Delsarte–Yudin bounds for 9 particles on the sphere S² with the double-Gaussian potential exp(−2.5r²) − 0.5 exp(−7.5r²)

N = 9 classical particles lie on the unit sphere in ℝ³, and r is the chord between two. The energy E sums exp(−2.5r²) − 0.5 exp(−7.5r²) over all 36 pairs, and E₀ is its minimum. Particles may coincide.

Bounds are rounded outwards (lower ones down, upper ones up). Gaps and the slack on the trial come from the printed bounds, and shares of the slack are rounded so that they add up.

Write exp(−2.5r²) − 0.5 exp(−7.5r²) as f(t), with t = x·y = 1 − r²/2. The zonal polynomials of S² are P₁ = t, P₂ = (3t² − 1)/2, P₃ = (5t³ − 3t)/2, P₄ = (35t⁴ − 30t² + 3)/8, P₅ = (63t⁵ − 70t³ + 15t)/8, … By the addition theorem, each structure factor S_k = 1 + (2/9) Σ_pairs P_k(t) is a sum of squares. For h = Σ c_k P_k,
E = 40.5 c₀ − 4.5 h(1) + Σ_pairs (f − h) + 4.5 Σ_(k≥1) c_k S_k,
so E₀ ≥ 40.5 c₀ − 4.5 h(1) if h ≤ f and c₁, c₂, … ≥ 0. Numerically f = 0.0833 + 0.193 P₁ + 0.192 P₂ + 0.119 P₃ + 0.0393 P₄ − 0.0107 P₅ − 0.0297 P₆ − 0.0299 P₇ + … The negative P₅ term rules out h = f.

Linear programs find h, and interval arithmetic proves h ≤ f. The dual optimum (uncertified) gives a particle w partners at each contact point t, and its first negative S_k shows the least degree worth trying next.
degree | t (w) with w ≥ 0.01 | f(t) | lower bound | next S_k ≤ −0.002 (k ≤ 30) | seconds
1 | −0.125 (8) | 0.004 | 0.129 | S₂ = −2.8 | 0.07
2 | −1 (1.9), 0.143 (6.1) | 5×10⁻⁵, 0.014 | 0.379 | S₃ = −2.1 | 0.08
3 | −0.69 (3.4), 0.29 (4.6) | 0.0002, 0.029 | 0.5989 | S₇ = −0.71 | 0.08
7 | −0.732 (2.8), −0.376 (0.86), 0.304 (4.4) | 0.0002, 0.001, 0.031 | 0.6146 | S₁₂ = −0.24 | 0.07
12 | −0.74 (2.6), −0.416 (1), 0.304 (4.4) | 0.0002, 0.001, 0.031 | 0.6148 | S₁₇ = −0.39 | 0.08
17 | −0.749 (2.3), −0.583 (0.57), −0.368 (0.72), 0.305 (4.4) | 0.0002, 0.0004, 0.001, 0.031 | 0.6155 | S₂₇ = −0.15 | 0.07
27 | −0.75 (2.2), −0.642 (0.31), −0.54 (0.39), −0.359 (0.67), 0.305 (4.4) | 0.0002, 0.0003, 0.0005, 0.001, 0.031 | 0.6156 | – | 0.1

The best of 300 descents has, numerically, the point group D3h and 2 kinds of site (6 + 3). Its pairs lie at t = −0.749 (×6), −0.709 (×6), −1/2 (×3), 0.004 (×3), 0.247 (×6), 0.354 (×12), where f = 0.0001593, 0.0001949, 0.0005531, 0.006878, 0.02315, 0.03958 (at the unrounded t). Its S_k start 0, 3.8×10⁻⁵, 0.052, 0.19, 3.3, 1.1, 0.020. Its verified energy gives 0.6156 ≤ E₀ ≤ 0.6384. Relative to the upper bound, the gap is 80% at degree 1, 41% at 2, 6.2% at 3, 3.7% at 7, 3.7% at 12, 3.6% at 17 and 3.6% at 27.

A short certificate is exactly
h = 0.04574 + 0.1024 P₁ + 0.0821 P₂ + 0.0395 P₃ + 0.0054 P₇,
with h ≤ f proved on 16 subintervals. It has h(1) = 0.27514 against f(1) = 0.5, so E₀ ≥ 0.6143. Its slack on the trial is 0.0241. From unrounded values, the S_k supply 40.6% of that, including S₃ (38.5%). The table shares out the rest, assigning the trial's pairs to the nearest local minimum of f − h.
t | P₁, P₂, P₃, P₇ | f | h | pairs | share of slack
−0.732 | −0.732, 0.304, 0.117, −0.037 | 0.00017 | 0.00016 | 12 | 1.8%
−0.375 | −0.375, −0.289, 0.431, 0.075 | 0.00103 | 0.00103 | 3 | 2.5%
0.304 | 0.304, −0.361, −0.386, −0.218 | 0.03079 | 0.03079 | 21 | 55.1%
1 | 1, 1, 1, 1 | 0.50000 | 0.27514 | 0 | 0%

The same h gives E₀ ≥ 0.02287N² − 0.13757N for every N.
N | lower | upper
7 | 0.1576 | 0.2256
8 | 0.3631 | 0.3890
9 | 0.6143 | 0.6384
10 | 0.9113 | 0.9877
11 | 1.254 | 1.471